Bounds on the spread of a π₁ hole in 1,3,2-diazaborole

1,3,2-Diazaborole, C₂H₅BN₂, is the planar ring NH–BH–NH–CH–CH, numbered 1 to 5 in that order. The ring atoms lie on a circle in the yz plane, with z pointing from its centre to B2 and numbers increasing from +z towards +y, and outside bonds are radial. Its bonds, and their symmetric copies, are N1–B2 = 1.43, N3–C4 = 1.39, C4–C5 = 1.37, N–H = 1.01, B–H = 1.19 and C–H = 1.09 Å. Ĥ is the Coulomb Hamiltonian of 6 π electrons (30 more are frozen) in 5 orbitals: π₁² π₂² π₃² of Hartree–Fock (RHF) in cc-pVDZ, and the 2 virtual π combinations closest to the STO-3G space. Its rounded integrals define a finite-basis problem, not the continuum one. Energies are in eV, with totals counted from E(RHF) = −212.302 Eh. The Fock levels are π₁ −14.86 (27% each on N1 and N3), π₂ −11.16 (44% each on N1 and N3), π₃ −7.58 (32% each on C4 and C5), π₄ 8.92 (44% each on C4 and C5) and π₅ 9.39 (74% on B2). Percentages are uncertified weights of orbitals on atoms and, below, of vectors in excitations i → a of the RHF determinant (only the largest are listed).

ψ is the lowest of 28 ¹A₁ states (in C₂v). An electron is suddenly removed from π₁. Bound the probability F(t) that the ion is left less than t above ψ, from k Lanczos steps on the normalized hole state. Their diagonal and off-diagonal elements a_k and b_k are fixed by its first 2k energy moments (ψ comes from an untimed, verified diagonalization). Bounds are rounded outwards. Widths are taken from the printed bounds; other table entries, intermediate steps and diagnostics use unrounded values.

The π₁ spin orbital has occupation 0.9920, and its hole spreads over 39 ²B₁ states with mean a₁ = 15.061, against Koopmans' 14.86. The variance, b₁² = 3.421², is 46% π₂ π₃ → π₄, 36% π₂² → π₅ and 4.9% π₁ π₃ → π₅. By Cantelli, F(11) ≤ 3.421²/(3.421² + 4.061²) ≈ 0.416 and F(23) ≥ 7.939²/(3.421² + 7.939²) ≈ 0.843.

With a₂ = 25.023 and b₂ = 6.814, the orthonormal polynomials at t = 17 are p₁ = 1.939/3.421 = 0.5668 and p₂ = (−8.023×0.5668 − 3.421)/6.814 = −1.1694. So a line at 17 can hold at most 1/(1 + 0.5668² + 1.1694²) ≈ 0.372. It does so when the Lanczos matrix is extended to 3×3 with the diagonal element 17 − 6.814×0.5668/(−1.1694) ≈ 20.3, which gives the rounded weights 0.5949 at 13, 0.3720 at 17 and 0.0331 at 30.4. By the Chebyshev–Markov–Stieltjes inequalities, its weight below t, without and with that line, encloses the true one: F(17) is in [0.594, 0.967]. No gap is needed.

The chain goes on with (a, b) = (30.7, 10.2), (37.3, 11.2), …, and 19 steps take 1 ms. The table bounds F(t), and its last row the most that any cell of a fine partition of the energy axis can hold:
t | k = 1 | k = 2 | k = 4 | k = 8 | k = 16 | k = 19
11 | [0, 0.416] | [0, 0.162] | [0, 0.024] | [0, 0.005] | [0, 0.001] | [0, 0.001]
13 | [0, 0.734] | [0, 0.597] | [0, 0.395] | [0, 0.127] | [0, 0.001] | [0, 0.001]
14 | [0, 0.913] | [0, 0.913] | [0.099, 0.855] | [0.488, 0.808] | [0.791, 0.793] | [0.792, 0.793]
15 | [0, 1] | [0.138, 0.954] | [0.528, 0.876] | [0.743, 0.814] | [0.792, 0.793] | [0.792, 0.793]
16 | [0.069, 1] | [0.413, 0.962] | [0.672, 0.896] | [0.772, 0.825] | [0.792, 0.793] | [0.792, 0.793]
17 | [0.242, 1] | [0.594, 0.967] | [0.730, 0.919] | [0.782, 0.847] | [0.792, 0.794] | [0.792, 0.793]
19 | [0.569, 1] | [0.761, 0.978] | [0.787, 0.965] | [0.797, 0.956] | [0.932, 0.940] | [0.937, 0.940]
23 | [0.843, 1] | [0.868, 0.997] | [0.903, 0.988] | [0.938, 0.976] | [0.947, 0.974] | [0.950, 0.973]
any one line | ≤ 1 | ≤ 0.94 | ≤ 0.84 | ≤ 0.81 | ≤ 0.80 | ≤ 0.80

Diagonalization (uncertified) finds the main lines 0.79 at 13.57 (76% π₁ hole), 0.15 at 18.63 (62% π₂ π₃ → π₄), 0.033 at 22.82 (51% π₂ π₃ → π₄) and 0.0096 at 31.21 (32% π₁² → π₅). By k = 19, at least 20% of the π₁ hole is provably outside its strongest line.

For each hole, the same bounds on F at a window's two ends bound the weight in it:
hole | occupation | a₁ | b₁ | k | heaviest Ritz line | window | weight in it
π₁ | 0.992 | 15.06 | 3.42 | 19 | 0.791 at 13.57 | 12 to 16 | [0.791, 0.792]
π₂ | 0.994 | 11.33 | 4.09 | 18 | 0.932 at 10.30 | 8 to 12 | [0.932, 0.933]
π₃ | 0.973 | 8.17 | 2.61 | 19 | 0.970 at 7.74 | 6 to 10 | [0.970, 0.971]